Gap of an XYZ ferromagnet at its factorizing field on the stack of kagome layers

Spins ½ sit on the stack of kagome layers (each site has 4 in-plane bonds and 2 interlayer bonds). H sums a term h over the bonds: P + (3/2)Q, where P projects on |↑↑⟩ − 2|↓↓⟩ and Q on the singlet. Bound the least nonzero level Δ in the limit of large tori.

All bounds are rounded outwards (lower ones down, upper ones up). The percentage width comes from the printed bounds.

In Pauli matrices, h = 5/8 − (23/40)XX′ − (7/40)YY′ − (1/8)ZZ′ − (3/20)(Z + Z′). The two uniform products of |↑⟩ ± (√2/2)|↓⟩ have zero energy, and overlap by 1/3 per site.

Upper bounds. Call one ground state's spin 0 and the orthogonal spin 1. Then h gives 01 the energy 23/20 and 11 the energy 1/5, with amplitude −7/20 for 01 ↔ 10 and −√2/5 for 01 ↔ 11. Waves of a few flips become orthogonal to both ground states on large tori. One flip spread evenly over all sites costs 6 × 4/5 = 24/5. The normalized uniform waves of one flip, two on in-plane bonds and two on interlayer bonds have the matrix [[24/5,−4/5,−2√2/5], [−4/5,11,0], [−2√2/5,0,117/10]], whose lowest level gives Δ ≤ 4.66. Bloch waves of all configurations within 1, 2 moves of one flip (12, 80 per cell, 0.06 s) give 4.66, 4.64, and 97.2% of the best one's weight is on single flips. Allowing up to 4 moves gains nothing in the first 3 digits.

Lower bounds come from H² ≥ γH. In H², products of disjoint bonds are ≥ 0, and adjacent ones obey {h,h′} ≥ −c(h + h′), with c set by the worse parity sector of three spins:
on ↓↑↑, ↑↓↑, ↑↑↓, ↓↓↓: h + h′ = [[19,−15,0,−8], [−15,30,−15,0], [0,−15,19,−8], [−8,0,−8,32]]/20, {h,h′} = [[120,−285,289,−248], [−285,450,−285,240], [289,−285,120,−248], [−248,240,−248,512]]/400, c = 169/380
Also h ≤ h² ≤ (3/2)h. So each bond is left with γ = 1 − 10 × 169/380 ≈ −3.4, which proves nothing.

Knabe's argument squares the star of bonds at each site, which counts each adjacent pair once and each h² twice. The star of 6 has gap ≥ 0.955. Then each bond is left with γ = 0.955 + 0.955 − 3/2, and Δ ≥ 0.41.
The triangles of bonds have gap 7/5. Square each instead, correct the count of h², and pay c for the adjacent pairs left over. Then the weakest bonds, the interlayer ones, are left with γ = 1 − 10 × 169/380 ≈ −3.4, which proves nothing.

A semidefinite program instead splits H² − γH, sharing out its nearby products and each P and Q among clusters so that every cluster's operator is ≥ 0:
clusters added | shapes so far | unknown weights | Δ ≥ | seconds
three connected sites | 4 | 10 | fails (≈ −2.0) | 0.03
a site with its neighbours and all their mutual bonds | 5 | 24 | 0.864 | 0.2
loops of 3, 4 and 6 sites | 7 | 36 | 2.04 | 0.3
all connected sets of 4 | 19 | 122 | 2.05 | 0.5
all connected sets of 5 | 64 | 701 | 2.99 | 3
two loops with a common bond, up to 7 sites | 68 | 765 | 3.88 | 4
Without the products of disjoint bonds, the last row would give 0.843.

So 3.88 ≤ Δ ≤ 4.64, a width of 16% of the upper bound.